A quantum dot of twelve unit cubes in three layers

Layer 1:
· A · ·
· B C ·
D E F G

Layer 2:
· · · ·
H I · ·
J K · ·

Layer 3:
· · · ·
· · · ·
· L · ·

Layers are stacked along z, with x to the right and y up the page. Bound the lowest eigenvalue λ of the continuum −∇² in the union of A to L, with ψ = 0 on its surface. Where is the coarse lower bound's slack?

Bounds are rounded outwards (lower ones down, upper ones up). Gaps come from the printed bounds.

Enlarging the dot lowers λ, so the enclosing 4×3×3 box gives λ ≥ π²(1/16 + 1/9 + 1/9) ≥ 2.810. The ball of the same volume 12, with a radius just under 1.4203, lies lower too (Faber–Krahn), so λ ≥ π²/1.4203² ≥ 4.892. Along a wall-to-wall chord of length ℓ, the kinetic energy is at least π²/ℓ² per unit probability. Summed over the axis-parallel chords through a point, 1/ℓ² is 1/16 + 1/9 + 1/9 = 41/144 in E; 1/9 + 1/4 + 1/4 = 11/18 in B and K; 1/4 + 1/4 + 1/4 = 3/4 in I and J; 1/16 + 1/4 + 1 = 21/16 in D and F; 1/4 + 1/4 + 1 = 3/2 in C and H; 1/16 + 1 + 1 = 33/16 in G; and no less in A and L. So λ ≥ 41π²/144 ≥ 2.810.

A plane section, which costs at least its own lowest level (certified separately), can replace two of the chords. Each cube then pays for its section and for the chord normal to it.

normal | sections and their lower bounds | a cheapest cube | λ ≥
x | ABEIKL 4.48; DHJ 9.58; CF 12.33; G 19.73 | E: 4.48 + π²/16 | 5.09
y | DEFGJKL 4.47; BCHI 8.58; A 19.73 | E: 4.47 + π²/9 | 5.56
z | ABCDEFG 4.30; HIJK 4.93; L 19.73 | E: 4.30 + π²/9 | 5.39

The inscribed 2×2×1 box BCEF gives λ ≤ 3π²/2 ≤ 14.81. A better trial state mixes the normalized ground states of four boxes, each extended by zero: u₁ on BCEF (2×2×1, level 14.81), u₂ on BEIK (1×2×2, level 14.81), u₃ on DEJK (2×1×2, level 14.81) and u₄ on HIJK (2×2×1, level 14.81). Where they overlap, (∫uᵢuⱼ, ∫∇uᵢ·∇uⱼ) is (0.360, 2.67) for u₁u₂, u₂u₃, u₂u₄ and u₃u₄; (0.114, 0.283) for u₁u₃. These are rounded to the safe side, and ψ = 7u₁ + 10u₂ + 9u₃ + 8u₄ has ∫ψ² ≥ 533.004 and ∫|∇ψ|² ≤ 6055.878, so λ ≤ 11.37.

Hersch's method gives each shared face its own number p, and adds p∫ψ² over that face to the energy on one side and −p∫ψ² on the other, which changes nothing in total. Each cube then separates into intervals with these Robin coefficients at their ends (∞ at walls), and λ is at least the lowest cube's level. The table gives each interval's two coefficients and its ground state, with rounded constants and coordinates measured within the cube, and adds up the exact levels, each rounded down.

cube | x ends: ground state | y | z | level ≥
A | (∞, ∞): sin(πx) | (−3.3, ∞): sinh(3.29(1−y)) | (∞, ∞): sin(πz) | 9.86 − 10.83 + 9.86 = 8.89
B | (∞, 2.1): sin(2.31x) | (−0.4, 3.3): sin(0.884(1−y) + 0.26) | (∞, 0): sin(πz/2) | 5.33 + 0.78 + 2.46 = 8.57
C | (−2.1, ∞): sinh(2.03(1−x)) | (0.2, ∞): sin(1.69(1−y)) | (∞, ∞): sin(πz) | −4.12 + 2.85 + 9.86 = 8.59
D | (∞, −1.3): sinh(0.978x) | (∞, ∞): sin(πy) | (∞, −1.1): sinh(0.553z) | −0.96 + 9.86 − 0.31 = 8.59
E | (1.3, 1.8): cos(1.55x − 0.70) | (∞, 0.4): sin(1.79y) | (∞, 0.2): sin(1.69z) | 2.41 + 3.20 + 2.85 = 8.46
F | (−1.8, 3.3): sinh(1.77(1−x) + 0.60) | (∞, −0.2): sin(1.43y) | (∞, ∞): sin(πz) | −3.13 + 2.05 + 9.86 = 8.78
G | (−3.3, ∞): sinh(3.29(1−x)) | (∞, ∞): sin(πy) | (∞, ∞): sin(πz) | −10.83 + 9.86 + 9.86 = 8.89
H | (∞, −1.5): sinh(1.29x) | (−0.9, ∞): sin(0.542(1−y)) | (∞, ∞): sin(πz) | −1.66 + 0.29 + 9.86 = 8.49
I | (1.5, ∞): sin(2.17(1−x)) | (−0.5, ∞): sin(1.17(1−y)) | (0, ∞): cos(πz/2) | 4.72 + 1.35 + 2.46 = 8.53
J | (∞, −0.9): sin(0.542x) | (∞, 0.9): sin(1.99y) | (1.1, ∞): sin(2.06(1−z)) | 0.29 + 3.97 + 4.24 = 8.50
K | (0.9, ∞): sin(1.99(1−x)) | (∞, 0.5): sin(1.84y) | (−0.2, 3.3): sin(1.07(1−z) + 0.31) | 3.97 + 3.37 + 1.14 = 8.48
L | (∞, ∞): sin(πx) | (∞, ∞): sin(πy) | (−3.3, ∞): sinh(3.29(1−z)) | 9.86 + 9.86 − 10.83 = 8.89

Hence λ ≥ 8.46, set by E, which beats the planes' 5.56. Subdividing tightens this. Each row below uses the optimal p on its grid for the lower bound, and Rayleigh–Ritz with piecewise triquadratic functions for the upper one. Graded parts grow as 1:3:5 from both ends.

parts per side | numbers p | functions | lower | upper | gap/upper | time
1 | 15 | 31 | 8.54 | 10.08 | 15% | 10 ms
2 equal | 204 | 471 | 8.94 | 9.83 | 9.1% | 40 ms
4 equal | 1968 | 4879 | 9.30 | 9.74 | 4.5% | 0.4 s
4 graded | 1968 | 4879 | 9.41 | 9.71 | 3.1% | 0.4 s
6 graded | 7020 | 17831 | 9.53 | 9.69 | 1.7% | 3.3 s

With undivided cubes, the best p makes all 12 levels equal, and their Lagrange multipliers act as probabilities. On the best trial state the 12 inequalities have a total slack of 9.69 − 8.54 ≈ 1.2. The shares, uncertified, are:

cube | multiplier | trial probability | slack
K | 22.1% | 26.1% | 14.4%
E | 19.9% | 22.0% | 25.4%
I | 15.5% | 14.8% | 18.5%
B | 16.1% | 13.3% | 20.1%
J | 10.5% | 10.9% | 9.4%
D | 4.3% | 4.3% | 3.9%
H | 4.9% | 4.0% | 3.5%
F | 2.6% | 2.1% | 1.7%
C | 3.1% | 1.9% | 1.6%
L | 0.6% | 0.4% | 1.2%
the other two together | 0.4% | 0.2% | 0.3%